The spinless Salpeter equation for a particle of mass 1 in a half-screened charge

In the continuum in three dimensions (ħ = c = 1), H = √(p² + 1) + V(r), with V = −0.1(1 + e^(−r))/r. Bound the lowest level E for ℓ = 0 and 1. Gaps are relative to the binding energy below 1.

Bounds are rounded outwards (lower ones down, upper ones up); those from the best φ have an extra margin of 10⁻⁸. Gaps and other percentages come from the printed numbers.

Two local substitutes for the root give lower bounds. One is Herbst's inequality, which in the sector ℓ is |p| ≥ C/r with C = 2Γ(ℓ/2 + 1)²/Γ(ℓ/2 + ½)². It's applied after √(p² + 1) ≥ s|p| + √(1 − s²) for any s in [0, 1]. The other uses that the square root is operator monotone: for any φ(r), 1 + p² ≥ M = 1 + φ′ + (2ℓ + 2)φ/r − φ², so H ≥ V + √M if M ≥ 0. From above, the root lies below each tangent (1 + p² + μ²)/(2μ), which gives a Schrödinger operator, and Ritz's method can take it exactly in momentum space. All bounds are proved in interval arithmetic. Brackets show the gap to the best bound on the other side.

For ℓ = 0, where the binding energy is about 0.00545 (uncertified):
- With C = 2/π and s = 0.32, V + 0.32C/r ≥ 0, with its minimum at r → ∞, and the mass adds about 0.947418, so E ≥ 0.9474 (865%).
- φ = 0.124/r + 0.103r/√(0.25 + r²) gives M = 0.108624/r² + 1 + 0.283456/√(0.25 + r²) − 0.010609r²/(0.25 + r²) − 0.103r²/(0.25 + r²)^(3/2) and E ≥ 0.99426 (5.5%), tightest at r ≈ 11.
- φ = 0.083/r + 0.1044r/√(0.25 + r²) + 0.039e^(−0.5r) gives M = 0.076111/r² + 1 + 0.2958696/√(0.25 + r²) + 0.071526e^(−0.5r)/r − 0.0195e^(−0.5r) − 0.01089936r²/(0.25 + r²) − 0.0081432r e^(−0.5r)/√(0.25 + r²) − 0.1044r²/(0.25 + r²)^(3/2) − 0.001521e^(−r) and E ≥ 0.99443 (2.4%), tightest at r ≈ 17.
- φ = 0.083/r + 0.10353r/√(0.25 + r²) + 0.042e^(−0.5r) − 0.0035r e^(−0.5r) gives E ≥ 0.994478 (1.5%), tightest at r ≈ 4.4 and 15.
- The best φ solves a Klein–Gordon problem: a validated node count shows 1 + p² ≥ max(0.994513 − V, 0)², so E ≥ 0.994513 (0.83%).
- The nonrelativistic tangent μ = 1 adds 1 to the level of p²/2 + V, at most −0.0053289, so E ≤ 0.994672 (2.9%).
- The tangent μ = 1.006 adds about 1.0000179 to the level of p²/2.012 + V, at most −0.0053645, so E ≤ 0.994654 (2.6%).
- The radial function e^(−0.11r) has ⟨V⟩ = −21131/1860500 ≈ −0.0113577 and ⟨p²⟩ = 0.0121, so Jensen's inequality would put its kinetic term below 1.0060319. Its momentum density, ∝ p²/(p² + 0.0121)⁴, gives about 1.0059770, so E ≤ 0.994620 (2.0%).
- Polynomials of 4, 6 and 8 terms times e^(−0.2r) give E ≤ 0.9945943, 0.9945637 and 0.9945583 (1.3 s).
So 0.994513 ≤ E ≤ 0.9945583, a gap of 0.83%. The last Ritz step gained 12% of that.

For ℓ = 1, where the binding energy is about 0.00125 (uncertified):
- With C = π/2 and s = 0.13, V + 0.13C/r ≥ 0, with its minimum at r → ∞, and the mass adds about 0.991514, so E ≥ 0.99151 (579%).
- φ = 1.5/r gives M = 2.25/r² + 1 and E ≥ 0.99777 (78%), tightest at r ≈ 22.
- φ = 0.1/r + 0.05007r/(2 + r) gives M = 0.29/r² + 1 + 0.240336/(2 + r) − 0.05007r/(2 + r)² − 0.0025070049r²/(2 + r)² and E ≥ 0.9987456 (0.19%), tightest at r ≈ 27 and ∞.
- φ = 0.0798/r + 0.05336r/(2 + r) − 0.003358r/(10 + r) gives M = 0.23303196/r² + 1 + 0.258283744/(2 + r) − 0.0162540632/(10 + r) − 0.05336r/(2 + r)² − 0.0028472896r²/(2 + r)² + 0.00035836576r²/((10 + r)(2 + r)) + 0.003358r/(10 + r)² − 0.000011276164r²/(10 + r)² and E ≥ 0.99874776 (0.019%), tightest at r ≈ 18 and 54.
- The best φ gives E ≥ 0.9987479792 (0.0016%).
- The nonrelativistic tangent μ = 1 adds 1 to the level of p²/2 + V, at most −0.0012501720, so E ≤ 0.998749828 (0.15%).
- The tangent μ = 1.0013 adds about 1.0000008439 to the level of p²/2.0026 + V, at most −0.0012517980, so E ≤ 0.998749046 (0.085%).
- The radial function r e^(−0.05r) has ⟨V⟩ = −7321/2928200 ≈ −0.0025001708 and ⟨p²⟩ = 0.0025, so Jensen's inequality would put its kinetic term below 1.0012492198. Its momentum density, ∝ p⁴/(p² + 0.0025)⁶, gives about 1.0012481947, so E ≤ 0.998748024 (0.0036%).
- Polynomials of 4, 6 and 8 terms times r e^(−0.08r) give E ≤ 0.998749071, 0.998748014 and 0.998747999 (1.7 s).
So 0.9987479792 ≤ E ≤ 0.998747999, a gap of 0.0016%.

The step from ℓ = 0 to ℓ = 1 is therefore between 0.004189 and 0.004235.